Bounds on the lowest ²Σ⁺ and ⁴Σ⁺ levels of LiH₅⁵⁺ (line, R = 1.5 bohr)

Three electrons move in the continuum around fixed nuclei: Li, H(1), H(2), H(3), H(4) and H(5) lie on a line in that order, with spacing R, where R = 1.5. In atomic units Ĥ = h₁ + h₂ + h₃ + 1/r₁₂ + 1/r₁₃ + 1/r₂₃, with h = −∇²/2 − 3/r_Li − 1/r_H(1) − 1/r_H(2) − 1/r_H(3) − 1/r_H(4) − 1/r_H(5). Energies omit the nuclear repulsion, 4·1/1.5 + 3/1.5 + 3·1/3 + 3/3 + 2·1/4.5 + 3/4.5 + 1/6 + 3/6 + 3/7.5 ≈ 8.844. The point group is C∞v, of whose rotations about the z axis only multiples of 45° are used to sort the states. In each of the sectors ²Σ⁺ (totally symmetric) and ⁴Σ⁺, the levels are E₀ ≤ E₁ ≤ …, with each multiplet counted once. Enclose E₀.

Bounds are rounded outwards (lower ones and ρ down, upper ones up). Percentage gaps come from the printed numbers.

The simplest bound unites the centres. With the hydrogen-like g_A = −∇²/2 − 8/r_A, h = (3/8)g_Li + (1/8)g_H(1) + (1/8)g_H(2) + (1/8)g_H(3) + (1/8)g_H(4) + (1/8)g_H(5), so dropping the repulsion and filling each g's shells gives at least −72 for doublets (1s² 2s) and −48 for quartets (1s 2s 2p). The states of h below −1.58 are counted by the eigenvalues above 1 of its Birman–Schwinger kernel. Expanding that in 2310 Sturmians, with a bound on the rest, shows that eigenvalue number 18 is at most 0.988, so there are only 17: 9×σ + 3×π + δ. Gaussian orbitals |i⟩ approximate those, and π + 5×σ more allow for correlation. Bounds on their residuals prove h ≥ Σ eᵢ|i⟩⟨i| − 1.58(1 − P), where P projects on all 24. These are the main ones used below, with their radius about the centre of charge, their mean inverse distance from each kind of centre (which shows where they sit) and their e:

orbital | √⟨r²⟩ | ⟨1/r_Li⟩ | ⟨1/r_H(1)⟩ | ⟨1/r_H(2)⟩ | ⟨1/r_H(3)⟩ | ⟨1/r_H(4)⟩ | ⟨1/r_H(5)⟩ | e
1σ | 2.83 | 2.98 | 0.69 | 0.34 | 0.22 | 0.17 | 0.13 | −6.040
2σ | 1.58 | 0.61 | 1.21 | 0.87 | 0.45 | 0.26 | 0.19 | −3.565
3σ | 2.13 | 0.37 | 0.57 | 0.70 | 0.99 | 0.61 | 0.32 | −3.133
4σ | 2.88 | 0.34 | 0.47 | 0.69 | 0.58 | 0.87 | 0.51 | −2.730
1π | 2.7 | 0.74 | 0.64 | 0.40 | 0.26 | 0.19 | 0.15 | −2.582
5σ | 3.5 | 0.44 | 0.42 | 0.46 | 0.58 | 0.51 | 0.55 | −2.276
1δ | 3.1 | 0.38 | 0.42 | 0.37 | 0.28 | 0.21 | 0.16 | −1.713

Without repulsion a configuration has its bare energy, the sum of its e. Bazley's projection restores part of the repulsion: by Cauchy–Schwarz, 1/r₁₂ is at least the operator that is (Q r₁₂ Q)⁻¹ on a set Q of orbital pairs and 0 elsewhere. One use of it is to split Ĥ into pairs, as half the sum of hᵢ + hⱼ + 2/rᵢⱼ. Each term is then above −8.822 (³Σ⁺) as a triplet and −9.194 (¹Σ⁺) as a singlet. That gives (3/4)(−8.822 − 9.194) ≥ −13.512 for doublets, which have on average 3/2 pairs of each kind, and (3/2)(−8.822) ≥ −13.233 for quartets, whose three pairs are all triplets. With the three projected repulsions kept together, a state with an electron outside P is only known to lie above the other two electrons' bound plus that electron's −1.58. That is a ceiling on the bounds, at −10.544 − 1.58 = −12.124 for doublets and −9.149 − 1.58 = −10.729 for quartets. With all pairs in Q, the sectors with the lowest bounds are:

sector | lowest configuration | bare | configurations | E₀ ≥
²Σ⁺ | (1σ)² 2σ | −6.040 − 6.040 − 3.565 = −15.645 | 1164 | −13.320
²Π | (1σ)² 1π | −6.040 − 6.040 − 2.582 = −14.662 | 968 | −12.213
²Δ | (1σ)² 1δ | −6.040 − 6.040 − 1.713 = −13.793 | 453 | ceiling
⁴Σ⁺ | 1σ 2σ 3σ | −6.040 − 3.565 − 3.133 = −12.738 | 454 | −11.611
⁴Π | 1σ 2σ 1π | −6.040 − 3.565 − 2.582 = −12.187 | 448 | −10.798
⁴Δ | 1σ 2σ 1δ | −6.040 − 3.565 − 1.713 = −11.318 | 191 | ceiling
⁴Σ⁻ | 1σ (1π)² | −6.040 − 2.582 − 2.582 = −11.204 | 160 | ceiling

The next bare energies in ²Σ⁺ are (1σ)² 3σ at −15.213, (1σ)² 4σ at −14.810 and (1σ)² 5σ at −14.356. The next bare energies in ⁴Σ⁺ are 1σ 2σ 4σ at −12.335, 1σ 3σ 4σ at −11.903 and 1σ 2σ 5σ at −11.881. With Q limited to pairs of the lowest orbitals (85 s in all), the ceiling and the first two levels' bounds are:

orbitals | ²Σ⁺ ceiling | E₀ ≥ | E₁ ≥ | ⁴Σ⁺ ceiling | E₀ ≥ | E₁ ≥
2 | −12.292 | −13.846 | −13.443 | −10.754 | −12.292 | −11.905
3 | −12.286 | −13.489 | −13.437 | −10.739 | −11.890 | −11.652
4 | −12.282 | −13.482 | −13.177 | −10.738 | −11.644 | −11.435
7 | −12.278 | −13.477 | −13.171 | −10.735 | −11.633 | −11.404
11 | −12.248 | −13.447 | −13.140 | −10.734 | −11.628 | −11.244
17 | −12.242 | −13.440 | −13.132 | −10.733 | −11.623 | −11.232
21 | −12.210 | −13.407 | −13.097 | −10.731 | −11.617 | −11.223
24 | −12.124 | −13.320 | −13.009 | −10.729 | −11.611 | −11.215

For a normalized ψ of K symmetrized correlated Gaussians, λ = ⟨Ĥ⟩ is an upper bound and r = (Ĥ − λ)ψ is the residual. If λ < ρ ≤ E₁, then (Ĥ − E₀)(Ĥ − ρ) ≥ 0, which gives Temple's E₀ ≥ λ − ‖r‖²/(ρ − λ). Even with half its kinetic energy, h is certified to stay above −13.9. So with T the electrons' kinetic energy and any s > 0, Ĥ + c ≥ (T + s)/2 for c = 41.7 + s/2. Dividing the product by Ĥ + c discounts the residual's short wavelengths, and gives the weighted bound E₀ ≥ λ − μ(ρ + c)/(ρ − λ) for a certified μ ≥ 2⟨r|(T + s)⁻¹|r⟩. Both norms are rounded up far enough to cover the rounding of λ.

²Σ⁺ has ρ = −13.009, s = 10 and c = 46.7:

K | λ | ‖r‖² | μ | Temple's bound | weighted bound | seconds
2 | −12.732 | 36.4 | 0.426 | no bound | no bound | 0.3
4 | −12.905 | 25.7 | 0.229 | no bound | no bound | 0.6
8 | −13.020 | 23.4 | 0.158 | −2140.3 | −496.946 | 1.3
16 | −13.093 | 15.8 | 0.0787 | −201.2 | −44.659 | 2.7
32 | −13.128 | 11.1 | 0.0292 | −106.5 | −21.396 | 6.7
64 | −13.142 | 6.42 | 0.00898 | −61.5 | −15.417 | 21
128 | −13.145 | 3.41 | 0.00235 | −38.3 | −13.728 | 77

In the last row ρ − λ = 0.136, so the weighted bound subtracts 0.00235·33.691/0.136 ≤ 0.583.

⁴Σ⁺ has ρ = −11.215, s = 10 and c = 46.7:

K | λ | ‖r‖² | μ | Temple's bound | weighted bound | seconds
4 | −11.313 | 17.6 | 0.195 | −191.0 | −81.921 | 0.5
8 | −11.433 | 14.0 | 0.124 | −75.7 | −31.618 | 1.1
16 | −11.517 | 12.2 | 0.0823 | −52.0 | −21.188 | 2.3
32 | −11.561 | 8.44 | 0.0394 | −36.0 | −15.602 | 5.5
64 | −11.581 | 5.18 | 0.0145 | −25.8 | −12.987 | 18
128 | −11.588 | 2.96 | 0.00450 | −19.53 | −12.017 | 66
256 | −11.590 | 1.62 | 0.00122 | −15.91 | −11.706 | 250

In the last row ρ − λ = 0.375, so the weighted bound subtracts 0.00122·35.485/0.375 ≤ 0.116.

Here are the lower bounds together. In brackets is each one's gap to the best upper bound, relative to the ionization energy (the ion's ground energy, from a separate trial function, less this level's upper bound: −10.378 + 13.145 = 2.767 for ²Σ⁺) and the mean electron repulsion (1.038 for ⁴Σ⁺).

method | ²Σ⁺ | ⁴Σ⁺
united centres | −72 (2127%) | −48 (3508%)
bare | −15.645 (90%) | −12.738 (111%)
pairs | −13.512 (13%) | −13.233 (158%)
Bazley, 24 orbitals | −13.320 (6.3%) | −11.611 (2.0%)
Temple | −38.3 (909%) | −15.91 (416%)
weighted | −13.728 (21%) | −11.706 (11%)
E₀ ∈ | [−13.320, −13.145] | [−11.611, −11.590]

⁴Σ⁺ − ²Σ⁺ is in [1.534, 1.730], and the first row whose bound on ⁴Σ⁺ proves that order is "bare". Adding at least 8.844 for the centres puts ²Σ⁺ above −4.476, at least 3.246 above separated ground-state Li⁺ + H + H⁺ + H⁺ + H⁺ + H⁺ (at most −(3 − 5/16)² − 1/2 ≤ −7.722, by a screened 1s² trial function). Adding at least 8.844 for the centres puts ⁴Σ⁺ above −2.767, at least 2.733 above separated ground-state Li²⁺ + H + H + H⁺ + H⁺ + H⁺ (−9/2 − 1/2 − 1/2 = −5.5). The lowest doublet is ²Σ⁺, as the same methods give ²Π ≥ −12.213 and at least −12.124 in every other sector. The lowest quartet is ⁴Σ⁺, as the same methods give ⁴Π ≥ −10.798 and at least −10.729 in every other sector. The last trial functions have these means, which are not bounds (Σ runs over the electrons or their pairs, and equivalent centres are averaged):

state | kinetic energy | r₁₂ | Σ1/rᵢⱼ | Σ1/r_Li | Σ1/r_H(1) | Σ1/r_H(2) | Σ1/r_H(3) | Σ1/r_H(4) | Σ1/r_H(5)
²Σ⁺ | 7.973 | 3.01 | 2.098 | 5.590 | 1.898 | 1.584 | 1.432 | 0.940 | 0.591
⁴Σ⁺ | 6.424 | 3.70 | 1.038 | 3.758 | 2.164 | 1.748 | 1.648 | 1.398 | 0.821